BH⁵⁺ at a bond length of 8, lowest δ state: a short moment bootstrap, with its complete proof

An electron moves around two fixed nuclei on the z axis: A, of charge 5, at z = −4, and B, of charge 1, at z = 4. The boron nucleus is A, not B. The electron's distances are a from A and b from B. E is the lowest level with angular momentum 2 about the z axis. In atomic units, without the constant Coulomb energy between A and B,
  H = −∇²/2 + V, with V = −5/a − 1/b.
A large variational calculation gives E ≈ −1.51137 (computed), and the continuum for this symmetry starts at 0. The task is to bound E from both sides without a basis set, by a proof that can be checked by hand.

Use the prolate spheroidal coordinates λ = (a + b)/8 and μ = (a − b)/8, and let p = λ² − μ², so that λ ≥ 1, −1 ≤ μ ≤ 1 and V = μ/p − 3λ/(2p). The lowest state is unique and has no nodes beyond those that its symmetry forces, so it is χ times a function of λ and μ, where χ = (x + iy)². As ∇²χ = 0, ∇²(χf) = χΔf, where Δf = ∇²f + 2∇χ·∇f/χ. Then
  |∇λ|² = (λ² − 1)/(16p), |∇μ|² = (1 − μ²)/(16p), ∇λ·∇μ = 0, Δλ = 3λ/(8p), Δμ = −3μ/(8p).

Let ψ be the lowest state, ⟨X⟩ the mean of X with weight |ψ|², and g = ∇ ln(ψ/χ). For any function f, ⟨f(H − E)⟩ = 0, which after integrating by parts reads
  ⟨f|g|²/2 + f(V − E) − Δf/4⟩ = 0.
For any vector field Y, integrating by parts gives
  ⟨Y·g + div Y/2⟩ = 0,
where div includes the weight |χ|², so that div(h∇v) = ∇h·∇v + hΔv. Here Y and ∇f must stay bounded near the charges, have no jumps, and grow at most like a power, so that no boundary term is left. The bootstrap keeps a few of these identities, forgets that they come from a wave function, and allows any probability distribution of the configuration and of g that satisfies them. The bound is the lowest energy of any allowed distribution. An identity that this distribution already satisfies can't improve it alone. One that it violates may not either, if other distributions tie with it. To prove a bound, add the identities with multipliers, so that f and Y become sums. Completing the square in g gives
  ⟨f(V − E) − Δf/4 + div Y/2 − |Y|²/(2f)⟩ ≤ 0, provided that f ≥ 0.
So if the function in these brackets is nowhere negative with E₀ in place of E, then (E − E₀)⟨f⟩ ≥ 0, and E ≥ E₀. “Proved” means that this was verified rigorously for all configurations by Bernstein subdivision. Proved bounds are rounded outwards, the window comes from the printed bounds, and its percentage is rounded up. Limits are for ε → 0⁺, and a vanishing probability can still add to a mean that is large there. The distributions are rounded, so they meet even the kept identities only to within about 3% of their terms.

Each round scans a list of 13 simple identities for single additions, taking each f with its matching Y. It also looks for groups, by adding all the identities up to some degree and, if they gain, dropping the least useful in turn. It sets aside additions that gain too little, are numerically doubtful, or would bring more than 6 new identities or 9 in all. Of the rest it keeps the one with the largest estimate of ln(old gap/new gap)/(n + 1), even if another has a better bound. Here n is the number of identities added, and the gap is to the computed E. Any other additions shown are picked afterwards, and only if their bounds are worse and don't nearly tie. The tests on the distributions also come afterwards, and play no part in the choice.

Start with (1) and (2):
  (1) f = 1: ⟨|g|²⟩/2 + ⟨μ/p⟩ − 3⟨λ/p⟩/2 − E = 0.
  (2) Y = ∇λ: ⟨∇λ·g⟩ + 3⟨λ/p⟩/16 = 0.
With f = 1 and Y = 13.4∇λ, E ≥ −5.7 is proved.
The allowed distribution with the lowest energy is about this one (computed), which no wave function has:
  probability 1 at λ = 1/ε + 1, μ = 0 (far away, in the midplane), with g = −13.4∇λ
  probability 8.9ε at λ = 1, μ = ε − 1 (at A), with g = −13.4∇λ

Round 1. Some of the candidate identities, tested on this distribution with E = −5.7:
  (3) Y = ∇μ: ⟨∇μ·g⟩ − 3⟨μ/p⟩/16 = 0.
    Here the left side is 0 + 0.834 ≈ 0.834.
  (4) Y = μ∇μ: ⟨μ∇μ·g⟩ + ⟨1/p⟩/32 − 7⟨μ²/p⟩/32 = 0.
    Here the left side is 0 + 0.139 − 0.973 ≈ −0.834.
  (5) Y = μ∇λ: ⟨μ∇λ·g⟩ + 3⟨λμ/p⟩/16 = 0.
    Here the left side is 0 − 0.834 ≈ −0.834.
Adding identities to those kept so far would give (computed):
  (3): E ≥ −2.00
  (4): E ≥ −1.61
  (5): no gain (meaning under about 1% of what is left to gain)
Keep (4). With f = 1 and Y = 7∇λ − 7.7μ∇μ, E ≥ −1.611 is proved.
The allowed distribution with the lowest energy is about this one (computed), which no wave function has:
  probability 1 at λ = 1.237, μ = −0.8 (1.7 from A), with g = −7∇λ − 6.16∇μ

Round 2. Some of the candidate identities, tested on this distribution with E = −1.611:
  (6) f = λ: ⟨λ|g|²⟩/2 − 3⟨λ/p⟩/32 − 3⟨λ²/p⟩/2 + ⟨λμ/p⟩ − E⟨λ⟩ = 0.
    Here the left side is 1.72 − 0.13 − 2.58 − 1.11 + 1.99 ≈ −0.11.
  (7) Y = λ∇λ: ⟨λ∇λ·g⟩ + 7⟨λ²/p⟩/32 − ⟨1/p⟩/32 = 0.
    Here the left side is −0.322 + 0.376 − 0.035 ≈ 0.019.
  (3) as above.
    Here the left side is −0.156 + 0.169 ≈ 0.013.
  (8) f = μ: ⟨μ|g|²⟩/2 + 3⟨μ/p⟩/32 − 3⟨λμ/p⟩/2 + ⟨μ²/p⟩ − E⟨μ⟩ = 0.
    Here the left side is −1.11 − 0.08 + 1.67 + 0.72 − 1.29 ≈ −0.09.
  (5) as above.
    Here the left side is 0.208 − 0.208 ≈ 0.000.
Adding identities to those kept so far would give (computed):
  (6) and (7): no gain
  (3): E ≥ −1.528
  (5) and (8): E ≥ −1.577
  (5): no gain
Keep (3). With f = 1 and Y = 6.78∇λ + (5.45 − 1.37μ)∇μ, E ≥ −1.528 is proved.
The allowed distribution with the lowest energy is about this one (computed), which no wave function has:
  probability 0.981 at λ = 1.246, μ = −0.8 (1.8 from A), with g = −6.78∇λ − 6.55∇μ
  probability 0.019 at λ = 1.24, μ = 1 (on the axis, 0.96 from B), with g = −6.78∇λ − 4.08∇μ

Round 3. Some of the candidate identities, tested on this distribution with E = −1.528:
  (9) Y = μ²∇μ: ⟨μ²∇μ·g⟩ + ⟨μ/p⟩/16 − ⟨μ³/p⟩/4 = 0.
    Here the left side is −0.101 − 0.052 + 0.129 ≈ −0.024.
  (10) f = λ²: ⟨λ²|g|²⟩/2 + ⟨1/p⟩/32 − 7⟨λ²/p⟩/32 − 3⟨λ³/p⟩/2 + ⟨λ²μ/p⟩ − E⟨λ²⟩ = 0.
    Here the left side is 2.17 + 0.03 − 0.38 − 3.22 − 1.28 + 2.37 ≈ −0.31.
  (11) Y = λ²∇λ: ⟨λ²∇λ·g⟩ + ⟨λ³/p⟩/4 − ⟨λ/p⟩/16 = 0.
    Here the left side is −0.403 + 0.537 − 0.086 ≈ 0.048.
  (6) as above.
    Here the left side is 1.74 − 0.13 − 2.59 − 1.03 + 1.90 ≈ −0.11.
  (7) as above.
    Here the left side is −0.324 + 0.377 − 0.035 ≈ 0.018.
Adding identities to those kept so far would give (computed):
  (9): E ≥ −1.5151
  (10) and (11): no gain
  (6) and (7): no gain
Keep (9). The optimum is near f = 1 and Y = 6.74∇λ + (5.95 − 1.29μ − 0.616μ²)∇μ.
The search goes on, and adds identities in one more round. A short proof is then sought for each round in turn, from the last back, and this is the latest round that gives one. The best bound proved along the way, by Bernstein subdivision, is E ≥ −1.51249, with f = 1 − 0.043λ − 0.721μ + 0.008λ² and Y = (6.343 − 5μ)∇λ + (5.63 − 5.234μ − 0.1μ²)∇μ.

No short proof is found for E₀ = −1.5155 or −1.516, so settle for E₀ = −1.518. Try larger and larger scales for the multipliers, rounding them to whole numbers one at a time and optimizing the rest again. The shortest proof found has f = 11 and Y = 74∇λ + (65 − 15μ − 7μ²)∇μ. Then
  Δf = 0
  div Y = −(15 − 444λ + 404μ − 105μ² − 56μ³)/(16p)
  |Y|² = 1369(λ² − 1)/(4p) + (1 − μ²)(65 − 15μ − 7μ²)²/(16p)
  U = f(V − E₀) − Δf/4 + div Y/2 = 0.00025(66792p − 125(15 + 84λ + 52μ − 105μ² − 56μ³))/p
No term of f is negative, so it remains to show that 2fU ≥ |Y|². Multiply by D = 2000(λ² − μ²), which is positive:
  2DU = −1875 − 10500λ − 6500μ + 66792λ² − 53667μ² + 7000μ³
  D|Y|² = −156375 − 243750μ + 684500λ² − 613750μ² + 270000μ³ + 91750μ⁴ − 26250μ⁵ − 6125μ⁶
  N = D(2fU − |Y|²) = 135750 − 115500λ + 172250μ + 50212λ² + 23413μ² − 193000μ³ − 91750μ⁴ + 26250μ⁵ + 6125μ⁶
N/(Df²) is lowest near λ = 1.2, μ = −0.74, so try simple squares, including some that are small there, along with factors that can't be negative in any configuration, and choose among them by linear programming:
  N = 40625(1 − μ²)(3 + 4μ)²/6 + 1375(7 − 6λ)² + 5500(1 + μ)(1 − 2μ²)² + (23 + 96μ²)(6 − 11μ²)²/3 + 600(λ² − 1) + 2125(1 + μ)²(1 − μ²)² + 273/2 + 112λ² + 13μ²/6 + 14μ⁴/3 + 128μ⁶
In the final forms, every term is a product of squares and of factors that are nonnegative in the allowed ranges, so N ≥ 0 everywhere, and E ≥ −1.518.

For an upper bound, try ψ = χP exp(−S), with S = αλ and P a polynomial. With the parameters optimized (computed), a constant polynomial gives −0.83332. Add up to three more terms, one at a time, for as long as each closes at least 5% of the gap to the computed E and leaves the working short.
For the first of them, 10 candidates are tried. The best, and a few of those that do clearly worse, would give:
  μ: −1.06244
  μ³: −1.04953
  μ²: −0.87484
Keep μ.
The other nine are tried for the next term, and are listed in the same way:
  μ²: −1.25287
  λμ: −1.06244
  μ³: −1.08226
Keep μ².
The other eight are tried for the next term, and are listed in the same way:
  μ³: −1.38590
  μ⁴: −1.26448
  λ: −1.25287
  λμ²: −1.25287
Keep μ³.

Take S = 6λ and P = 1 + μ − 25μ² + 35μ³. By the variational principle E ≤ ⟨WP² + |∇P|²/2⟩/⟨P²⟩, where ⟨X⟩ is now the mean of X with weight |χ|² exp(−2S). Here
  W = V + ΔS/2 − |∇S|²/2 = (9 − 3λ + 8μ − 9λ²)/(8p)
  P² = 1 + 2μ − 49μ² + 20μ³ + 695μ⁴ − 1750μ⁵ + 1225μ⁶
  |∇P|²/2 = (1 − 100μ + 2709μ² − 10400μ³ + 8315μ⁴ + 10500μ⁵ − 11025μ⁶)/(32p)
The volume element times |χ|² is proportional to (1 − μ²)²(λ² − 1)²(λ² − μ²), with μ from −1 to 1 and λ from 1 to ∞. Every integrand is then a polynomial times exp(−kλ), and the integrals Aₙ of λⁿ exp(−kλ) obey Aₙ = A₀ + nAₙ₋₁/k.
With the exact means, ⟨P²⟩ ≈ 40.55716 and ⟨WP² + |∇P|²/2⟩ ≈ −55.89943, which proves E ≤ −1.37828.

Together, −1.518 ≤ E ≤ −1.37828, a window of 0.13972. The continuum for this symmetry starts at 0, so the state is bound, and the window is at most 11% of its binding energy.